Delsarte–Yudin and Cohn–Woo three-point bounds for 30 axes on ℝP³ with the long-range repulsion −√r

N = 30 undirected axes in ℝ⁴ act as classical particles. Two at an angle θ have the distance r = sin θ. (As unit quaternions they are orientations of a rigid body, and θ is half the rotation angle.) The energy E sums −√r over all 435 pairs, and E₀ is its minimum.

Bounds are rounded outwards (lower ones down, upper ones up). The percentages that pairs and triples leave or close come from the printed bounds, and shares of the slack are rounded so that they add up.

With t = cos²θ, a pair has f(t) = −(1 − t)^(1/4). The zonal polynomials of ℝP³ are P₁ = (4t − 1)/3, P₂ = (16t² − 12t + 1)/5, P₃ = (64t³ − 80t² + 24t − 1)/7, P₄ = (256t⁴ − 448t³ + 240t² − 40t + 1)/9, … By the addition theorem, each structure factor S_k = 1 + (1/15) Σ_pairs P_k(t) is a sum of squares. For h = Σ c_k P_k,
E = 450 c₀ − 15 h(1) + Σ_pairs (f − h) + 15 Σ_(k≥1) c_k S_k,
so E₀ ≥ 450 c₀ − 15 h(1) if h ≤ f and c₁, c₂, … ≥ 0.

Where should h touch f? The uniform moments are ⟨t^j⟩ = 1/4, 1/8, 5/64, 7/128, … If S₁ to S_m vanished, a particle's 29 partners would have Σ t^j = 30⟨t^j⟩ − 1 = 13/2, 11/4, 43/32, 41/64, … up to j = m. Rule m, the Gauss or Radau quadrature for these sums, puts w partners at each root t of a polynomial. As f's derivatives are nonnegative, its Hermite interpolant there is an h ≤ f. Each has c_k ≥ 0, and proves E₀ ≥ 15 Σ w f. The last column is the rule's own 1 + Σ w P_(m+1)(t), which no real configuration can make negative. All entries are calculated from the unrounded t and w.
m | polynomial | t (w) | f(t) | lower bound | S_(m+1)
1 | 58t − 13 | 0.224 (29) | −0.9385 | −408.26 | −4.1
2 | t(26t − 11) | 0 (13.64), 11/26 (15.36) | −1.000, −0.8715 | −405.393 | −1.6
3 | 32t² − 18t + 1 | 1/16 (18.29), 1/2 (10.71) | −0.9840, −0.8409 | −405.0398 | 0.83
At m = 4, the rule has a root outside (0, 1). Rule 3 has S₅ = 3.6, S₆ = −1.3, S₇ = 1.3, S₈ = 1.2, S₉ = 1.5. Imposing S_k ≥ 0 up to k = 16 gives −405.0263.

For an explicit h of degree 3, round the nodes to 0.05, 0.05, 0.5, 0.5 (doubled where h is tangent). Calculated unrounded and shown to 6 decimals, f's divided differences are
order 0: −0.987259, −0.987259, −0.840896, −0.840896
order 1: 0.259805, 0.325249, 0.420448
order 2: 0.145432, 0.211553
order 3: 0.146937
h = −0.987259 + 0.259805(t − 0.05) + 0.145432(t − 0.05)² + 0.146937(t − 0.05)²(t − 0.5)
= −1.000069 + 0.252976t + 0.05727t² + 0.146937t³
= −0.918187 + 0.283935 P₁ + 0.075294 P₂ + 0.016071 P₃.
Here f − h = (t − 0.05)²(t − 0.5)² f⁽⁴⁾(ξ)/24 ≥ 0, h(1) = −0.54289 and E₀ ≥ −405.041.

Could real particles follow rule 3? Call its shells A, B. The polynomials ℓ_a = Σ ℓ_ak P_k that are 1 on shell a and 0 on the others are 0.5714 − 1.7143 P₁, 0.4286 + 1.7143 P₁. Sums of their products would be uniform averages, so a pair in shell c, at t, would carry 30 Σ ℓ_ak ℓ_bk P_k(t)/n_k − ℓ_a(1)δ_bc − ℓ_b(1)δ_ac triangles with the other sides a and b, where n_k = 1, 9 counts harmonics. The table uses the unrounded t and ℓ.
ab on c | Gram determinant (best signs) | count
AA on A | 0.844 | 9.633
AB on A | 0.463 | 7.653
BB on A | 0.188 | 3.061
AA on B | 0.463 | 13.061
AB on B | 0.188 | 5.224
BB on B | 0.207 | 4.49
The counts aren't all integers.

For three distinct particles x, y, z let u = x·y, v = x·z, p = y·z − uv and q = (1 − u²)(1 − v²). The zonal polynomials of the azimuths about x become Q₀ = 1, Q₁ = p, Q₂ = (3p² − q)/2, Q₃ = (5p³ − 3pq)/2, Q₄ = (35p⁴ − 30p²q + 3q²)/8, Q₅ = (63p⁵ − 70p³q + 15pq²)/8, … Averaged over triples, for i, j of the parity of k, M_k[i, j] = 28⟨u^i v^j Q_k⟩ + ⟨u^(i+j) (1 − u²)^k⟩ is positive semidefinite, by the same addition theorem, and the Gram determinant requires q ≥ p². A semidefinite program adds this up to total degree D, and interval arithmetic verifies its bound.
D | moments | nearest shells t (w) with w > 0.06, uncertified | lower bound | seconds
12 | 33 | 0.01 (6), 0.1 (12.9), 0.51 (10.1) | no gain | 0.9
16 | 63 | 0.003 (4.8), 0.08 (12.2), 0.18 (1.9), 0.51 (10) | −405.0239 | 2.9
20 | 107 | …, 0.05 (9.1), 0.14 (6.3), 0.36 (1.2), 0.52 (8.8), 0.59 (0.3) | −405.0138 | 6.0
24 | 168 | …, 0.04 (7.7), 0.13 (7.5), 0.31 (1.1), 0.51 (7.7), 0.56 (1.7) | −405.0112 | 32

The best of 1000 numerical descents has, numerically, 8 kinds of site, with t from 0 to 0.610. Its verified energy gives −405.0112 ≤ E₀ ≤ −404.9911. Random positions average −398.161, so the correlation energy (the amount that the upper bound saves) is 6.830. Pairs alone leave 0.52% of the correlation energy. Triples close 0% of that at D = 12, 6.8% at D = 16, 35.5% at D = 20 and 42.9% at D = 24, leaving 0.29%.

At D = 20 the gain over pairs (uncertified) falls to 89% without M₀, 38% without M₁, 27% without M₂, 9% without M₃, 56% without M₄ and 58% without M₅. It stays above 95% without q ≥ p². These tests don't cover the other constraints. At D = 24, S₁ to S₇ are 0, 0.00060, 0.0046, 1.2, 2.5, 0.21, 0.31 in the relaxed optimum (where 0 means under 10⁻⁴) and 7.5×10⁻⁶, 0.00022, 0.0048, 1.4, 2.1, 0.25, 0.83 in the trial. On the trial, the certificate's slack comes from M₆ (27%), M₄ (17%), penalized triangles (17%), M₅ (15%), M₃ (14%) and smaller terms (10%). No pair's slack can exceed the gap, so interval bounds on it show that a ground state has every r ≥ 0.17.